Weighted clusters for the spin-1/2 ring-exchange model on the dice lattice, K = 0.5

Spins 1/2 sit on the infinite dice lattice (the dual of the tiling 3.6.3.6). Its 2D cell has three sites (A, B1, B2), and B1(1,0) is B1 shifted by (1,0) cells. Each cell's six bonds are equivalent, with J = 1: A–B1, A–B1(1,0), A–B1(0,1), A–B2, A–B2(−1,0), A–B2(0,−1).
H = Σ J Sᵢ·Sⱼ + K Σ R counts each bond once, with K = 0.5 and ħ = 1. Each cell has a term R on the rings A–B1(0,1)–A(0,1)–B2, A–B1(1,0)–A(1,−1)–B2(0,−1) and A–B1(1,0)–A(1,0)–B2. It is the cyclic permutation of the four spins plus its inverse. Bound the ground-state energy per site, e.

Bounds are rounded outwards (lower ones down, upper ones up), and a tiny safety margin can shift even round values. Unless stated otherwise, gaps and percentages come from the printed numbers.

Let c be the mean of ⟨S·S⟩ over the bonds and r that of ⟨R⟩ over the rings. Then e = 2c + 0.5 r. One bond has S·S = −3/4, 1/4 at total spin 0, 1, with levels −0.75, 0.25. R lies between −2 and 2. Term by term, e ≥ −2 × 0.75 − 1 = −2.5000.

Any state bounds e from above. These repeat a unit along the given cell vectors, perhaps with commuting or disjoint gates on top, so that interval arithmetic can evaluate them on the infinite lattice.
optimized unit | repeated by | e ≤
three unentangled spins | (1,0) (0,1) | −0.5 + 10⁻⁶
one 15-site cluster | (2,−3) (1,1) | −0.6447
one 12-site cluster joined by three 4-site gates | (2,−2) (1,1) | −0.6796

For Anderson's cluster bound, spread one cell's total couplings, 6 for c and 1.5 for r, over the matching terms in a cluster, to make an operator W. Averaged over its symmetry copies, ⟨W⟩ = 3e in the ground state, so e ≥ λ/3 for its lowest eigenvalue λ. The weights can be tuned, and other terms added with weights that cancel over equivalent places, since neither changes that average. These are six of 44 clusters tried with tuned weights, each the best trade-off of bound and simplicity in its size range, except V, picked as a weaker contrast:
I, B1 with its three neighbours and two further sites: B1, A, A(−1,0), A(0,−1), B2(−1,0), B2(0,−1)
II, B1 with its three neighbours and four further sites: B1, A, A(−1,0), A(0,−1), B2(−1,−1), B2, B2(−1,0), B2(0,−1)
III, A with its six neighbours and four further sites: A, B1, B2(−1,0), B2(0,−1), B2, B1(1,0), B1(0,1), A(1,−1), A(−1,1), A(−1,0), A(0,−1)
IV, A with its six neighbours and six further sites: A, B1, B2, B1(1,0), B1(0,1), B2(−1,0), B2(0,−1), A(1,0), A(−1,0), A(0,1), A(0,−1), A(1,−1), A(−1,1)
V, B1 with its three neighbours and nine further sites: B1, A, A(−1,0), A(0,−1), B2(−1,0), B2(0,−1), B2(−1,−1), B1(1,0), B1(−1,0), B1(0,1), B1(0,−1), B1(1,−1), B1(−1,1)
VI, A with its six neighbours and eight further sites: A, B1, B2(−1,0), B2(0,−1), B2, B1(1,0), B1(0,1), A(−1,0), A(0,−1), B2(−1,−1), A(1,−1), A(−1,1), A(1,0), A(0,1), B1(1,1)

The table has certified lower bounds on e, with the number of free weights in brackets. The gap is from a row's best bound to the best trial state's energy, relative to 0.8046, that state's depth below the infinite-temperature energy 0.125.
cluster | sites | bonds | equal weights | tuned weights | added pair terms | added four-site terms | gap | seconds
I | 6 | 7 | −1.3251 | −1.3009 (3) | −1.3001 (4) | −1.1613 (10) | 60% | 0.1
II | 8 | 10 | −1.1736 | −1.1439 (6) | −1.1349 (11) | −1.1192 (47) | 55% | 0.4
III | 11 | 14 | −1.1757 | −0.9950 (8) | −0.9605 (23) | not run | 35% | 1
IV | 13 | 18 | −1.0843 | −0.8876 (1) | −0.8842 (2) | −0.8535 (10) | 22% | 3
V | 13 | 15 | −1.1074 | −1.0932 (2) | −1.0587 (7) | −0.9517 (67) | 34% | 14
VI | 15 | 22 | −1.0788 | −0.8798 (7) | −0.8562 (23) | not run | 22% | 16
On IV, tuned weights close 49% of the gap from −1.0843, added pair terms 0.84% and added four-site terms 7.6%.

Number the sites of VI from 1 to 15. Each row's terms share its weight evenly.
for | terms | equal weight | mean in a ground state of that W | tuned weight
c | 1–2, 1–5 | 6/11 | −0.161 | 1.91
c | 1–3, 1–4, 1–6, 1–7 | 12/11 | −0.008 | 3.53
c | 2–8, 2–9, 5–13, 5–14 | 12/11 | −0.219 | 0.22
c | 3–8, 4–9, 6–13, 7–14 | 12/11 | −0.209 | 0.18
c | 3–12, 4–11, 6–11, 7–12 | 12/11 | −0.419 | −0.02
c | 8–10, 9–10, 13–15, 14–15 | 12/11 | −0.244 | 0.18
r | 1–6–13–5, 1–7–14–5, 8–2–1–3, 9–2–1–4 | 0.75 | −0.955 | 0.96
r | 1–6–11–4, 12–7–1–3 | 0.375 | −1.439 | 0.49
r | 8–2–9–10, 14–15–13–5 | 0.375 | −1.850 | 0.05
Equal weights let c be −0.419 on 3–12 but −0.008 on the equivalent 1–3. Tuning gives these two terms the weights −0.0050 and 0.88, and both means become −0.182 in a mixture of the tuned W's lowest states. For total Sᶻ = 1/2, 3/2, 5/2, 7/2, 9/2, W's lowest levels are −2.6393, −2.6333, −2.5989, −2.5003, −2.4593, and no other sector goes below the least of them. With these rounded weights, interval Cholesky factorization proves W ≥ −2.6394, so e ≥ −0.8798.

That optimum still tells apart operators that the lattice makes equivalent. Added terms equalize the sets (a), (b) and (c) in turn, each the best of up to four tried, using eight of the 16 further free weights.
set | added terms | mean just before its turn | weight
(a) | S·S on 1–10, 1–15 | 0.032 | 0.581
(a) | S·S on 2–11, 2–12, 5–11, 5–12 | −0.117 | −0.138
(a) | S·S on 3–9, 4–8, 6–14, 7–13 | −0.164 | −0.27
(a) | S·S on 3–14, 4–13, 6–9, 7–8 | −0.090 | −0.173
(b) | S·S on 1–8, 1–9, 1–13, 1–14 | 0.051 | 0.141
(b) | S·S on 1–11, 1–12 | 0.050 | −0.054
(b) | S·S on 8–9, 13–14 | −0.013 | 0.099
(b) | S·S on 8–12, 9–11, 11–13, 12–14 | −0.140 | −0.186
(c) | S·S on 2–6, 2–7, 3–5, 4–5 | −0.028 | −0.073
(c) | S·S on 3–4, 6–7 | −0.036 | −0.034
(c) | S·S on 3–10, 4–10, 6–15, 7–15 | 0.018 | 0.107
The nine earlier weights are now 1.711, 3.455, 0.287, 0.159, 0.066, 0.322, 0.996, 0.45, 0.054. With this rounding, W ≥ −2.5711, so e ≥ −0.8571, a gain of 0.0227. With unrounded weights, the three steps bring 75%, 21% and 5% of the gain (101% in all, owing to rounding). The table's −0.8562 comes from a separate certificate, with all 23 free weights tuned to seven decimals.

The best lower bound is the table's entry for IV with added four-site terms, whose certificate isn't printed. So −0.8535 ≤ e ≤ −0.6796, which is 0.1796 to 0.3535 below the unentangled state's −0.5. Diagonalizing 18 sites with periods (2,−2) (1,2) gives an uncertified −0.7719.
uncertified mean | optimum of cluster IV | best trial state | difference × coefficient in e
c | −0.2091 | −0.2513 | −0.0844
r | −0.8703 | −0.3540 | 0.2582
The last column adds up to 0.1738, which differs from cluster IV's gap of 0.1739 owing to rounding.

Retuning cluster IV, without added terms, at other values of K gives these bounds, beside its uncertified means:
K | e ≥ | c | r
−0.1 | −0.6876 | −0.33 | 0.28
0.1 | −0.6588 | −0.33 | −0.02
0.3 | −0.7223 | −0.25 | −0.73
0.7 | −1.1029 | −0.16 | −1.11
0.9 | −1.3274 | −0.15 | −1.13
1.3 | −1.7866 | −0.14 | −1.16
Used as a trial state at another K, the original ground state has energy e + (r)(K − 0.5), which can't be below that row's bound. Since e ≤ −0.6796, K = 1.3 gives r ≥ (−1.7866 + 0.6796)/0.8 ≥ −1.384 and K = 0.1 gives r ≤ (−0.6588 + 0.6796)/(−0.4) ≤ −0.052.